OH⁸⁺ at a bond length of 2.5, lowest δ state: finding a lower bound with a short, complete proof

An electron moves around two fixed nuclei on the z axis: A, of charge 8, at z = −1.25, and B, of charge 1, at z = 1.25. Its distances are a from A and b from B. E is the lowest level with angular momentum 2 about the z axis. In atomic units, without the constant Coulomb energy between A and B,
  H = −∇²/2 + V, with V = −8/a − 1/b.
A large variational calculation gives E ≈ −3.92523 (computed), and the continuum for this symmetry starts at 0. The task is to prove a lower bound without a basis set, and to find an upper bound.

Use the prolate spheroidal coordinates λ = 2(a + b)/5 and μ = 2(a − b)/5, and let p = λ² − μ², so that λ ≥ 1, −1 ≤ μ ≤ 1 and V = 28μ/(5p) − 36λ/(5p). The lowest state is unique and has no nodes beyond those that its symmetry forces, so it is χ times a function of λ and μ, where χ = (x + iy)². As ∇²χ = 0, ∇²(χf) = χΔf, where Δf = ∇²f + 2∇χ·∇f/χ. Then
  |∇λ|² = 16(λ² − 1)/(25p), |∇μ|² = 16(1 − μ²)/(25p), ∇λ·∇μ = 0, Δλ = 96λ/(25p), Δμ = −96μ/(25p).

The local energy of φ = χ exp(−S) is
  W = Hφ/φ = V + ΔS/2 − |∇S|²/2.
For any state ψ of this form, integration by parts gives ⟨ψ|H − W|ψ⟩ = ∫|∇ψ − ψ∇φ/φ|²/2 ≥ 0, so E ≥ inf W (Barta's inequality). Here S must be finite inside the region. It may have cusps, but no kink across a surface, which would add a delta function to W. To be checked by hand, the proof must be short, so allow at most 20 terms in the numerator of W minus a constant, as one fraction in λ and μ. Limits are for ε → 0⁺. Proved bounds are rounded outwards, the window comes from the printed bounds, and its percentage is rounded up.

A beam search adds simple terms to S one at a time, within that limit, with constants sized from the variational calculation. At each step it keeps up to three forms of S, judged by their gap to the computed E and the length of the numerator, and in all it tries about 40. The steps below retrace the start of the winning form, and show in hindsight that all but the last fall short of the final bound. Each new term is compared with others that are picked afterwards, from those that do clearly worse, or from the best few of those that are too long for the search.

Start with S = αλ + βμ, for which
  W = −8α²(λ² − 1)/(25p) − 8β²(1 − μ²)/(25p) + 12(4α − 15)λ/(25p) + 4(35 − 12β)μ/(25p).
A search over simple configurations finds a few that bound inf W from above.
  At λ = 1.5, μ = 1 (on the axis, 0.63 from B), W is W₁ = −8α²/25 + 288α/125 − 192β/125 − 104/25.
  At λ = 1.5, μ = −1 (on the axis, 0.63 from A), W is W₂ = −8α²/25 + 288α/125 + 192β/125 − 328/25.
So inf W ≤ W₁/2 + W₂/2 = −8α²/25 + 288α/125 − 216/25 = −2808/625 − 8(5α − 18)²/625. Whatever the coefficients, that is at most −4.49.

Some candidates for a term γf, with all the coefficients optimized (computed):
  f | terms in the numerator | best γ | inf W
  μ²/(1 + μ²) | 21 | −0.62 | −4.02
  λμ² | 11 | −0.25 | −4.07
  ln(2 − μ) | 11 | 1.1 | −3.94
  μ⁵ | 11 | no gain (meaning under about 1% of what is left to gain)
  μ²/λ | 13 | −0.34 | −4.00
Another candidate within the limit, 1/(2 − μ), does better at this step. But the winning form has f = ln(2 − μ), for which Δf = (96μ/(2 − μ) − 16(1 − μ²)/(2 − μ)²)/(25p), so that S = αλ + βμ + γ ln(2 − μ).
The winning form has one more term, μ³, which raises inf W to about −3.9352 (computed). But no short proof is found beyond this step, so stop here.
This step's optimum has α ≈ 3.41, β ≈ 3.67 and γ ≈ 1.12, and gives inf W ≈ −3.938. To leave room to round the coefficients, aim for E ≥ −3.94.

Round the coefficients to fractions one at a time, optimizing the rest again. Repeat with larger denominators, and keep the shortest proof found. With S = 41λ/12 + 11μ/3 + 9 ln(2 − μ)/8,
  p(V + 3.94) = 197λ²/50 − 36λ/5 + 28μ/5 − 197μ²/50
  pΔS/2 = 164λ/25 − 176μ/25 + 54μ/(25(2 − μ)) − 9(1 − μ²)/(25(2 − μ)²)
  p|∇S|²/2 = 1681(λ² − 1)/450 + 8(1 − μ²)(11/3 − 9/(8(2 − μ)))²/25
The variables separate, as p(W + 3.94) = F + G with
  F = 1681/450 − 16λ/25 + 46λ²/225
  G = −36μ/25 − 197μ²/50 + 54μ/(25(2 − μ)) − 9(1 − μ²)/(25(2 − μ)²) − 8(1 − μ²)(11/3 − 9/(8(2 − μ)))²/25
Numerically, F is lowest near λ = 1.56, at 3.2347, and G near μ = −0.74, at −3.2318. As p > 0, it is enough to prove F ≥ 3.233 and G ≥ −3.233.
Clearing the denominators of F,
  N = 9000(F − 3.233) = 4523 − 5760λ + 1840λ²
Put λ = 1 + w, with w ≥ 0. Then
  N = 603 − 2080w + 1840w²
    Its terms come closest to cancelling near w = 0.57, so try simple squares, including some that are small there, and choose among them by linear programming:
    = 75(4 − 7w)²/2 + 3 + 20w + 5w²/2
Clearing the denominators of G,
  M = 9000(2 − μ)²(3.233 + G) = 2143 + 1772μ − 4818μ² − 2240μ³ + 3260μ⁴
Put μ = 2v − 1, with 0 ≤ v ≤ 1. Then
  M = 1053 − 16704v + 85848v² − 122240v³ + 52160v⁴ = 1050(1 − 8v + 7v²)² + 2320v²(1 − v)² + 1610v²(1 − v²) + 3 + 96v + 18v²
In the final forms, every term is a product of squares and of factors that are nonnegative in the allowed ranges, so W ≥ −3.94 everywhere, and E ≥ −3.94.

For an upper bound, try ψ = χP exp(−S), with S = αλ and P a polynomial. With the parameters optimized (computed), a constant polynomial gives −2.8213. Add up to three more terms, one at a time, for as long as each closes at least 5% of the gap to the computed E and leaves the working short.
For the first of them, 10 candidates are tried. The best, and a few of those that do clearly worse, would give:
  μ³: −3.2171
  λμ: −3.4137
  μ: −3.4467
  μ²: −2.8426
Keep μ.
The other nine are tried for the next term, and are listed in the same way:
  λ²: −3.4467
  μ²: −3.7746
  λμ²: −3.7541
Keep μ².
The other eight are tried for the next term, and are listed in the same way:
  μ³: −3.8938
  μ⁴: −3.7777
  λ²: −3.7746
Keep μ³.

Take S = 10λ/3 and P = 2 − 7μ + 17μ² − 16μ³. By the variational principle E ≤ ⟨WP² + |∇P|²/2⟩/⟨P²⟩, where ⟨X⟩ is the mean of X with weight |χ|² exp(−2S). Here
  W = V + ΔS/2 − |∇S|²/2 = 4(40 − 9λ + 63μ − 40λ²)/(45p)
  P² = 4 − 28μ + 117μ² − 302μ³ + 513μ⁴ − 544μ⁵ + 256μ⁶
  |∇P|²/2 = 8(49 − 476μ + 1779μ² − 2788μ³ + 476μ⁴ + 3264μ⁵ − 2304μ⁶)/(25p)
The volume element times |χ|² is proportional to (1 − μ²)²(λ² − 1)²(λ² − μ²), with μ from −1 to 1 and λ from 1 to ∞. Every integrand is then a polynomial times exp(−kλ), and the integrals Aₙ of λⁿ exp(−kλ) obey Aₙ = A₀ + nAₙ₋₁/k.
With the exact means, ⟨P²⟩ ≈ 44.8173 and ⟨WP² + |∇P|²/2⟩ ≈ −174.449, which proves E ≤ −3.8924.

Together, −3.94 ≤ E ≤ −3.8924, a window of 0.0476. The continuum for this symmetry starts at 0, so the state is bound, and the window is at most 1.3% of its binding energy.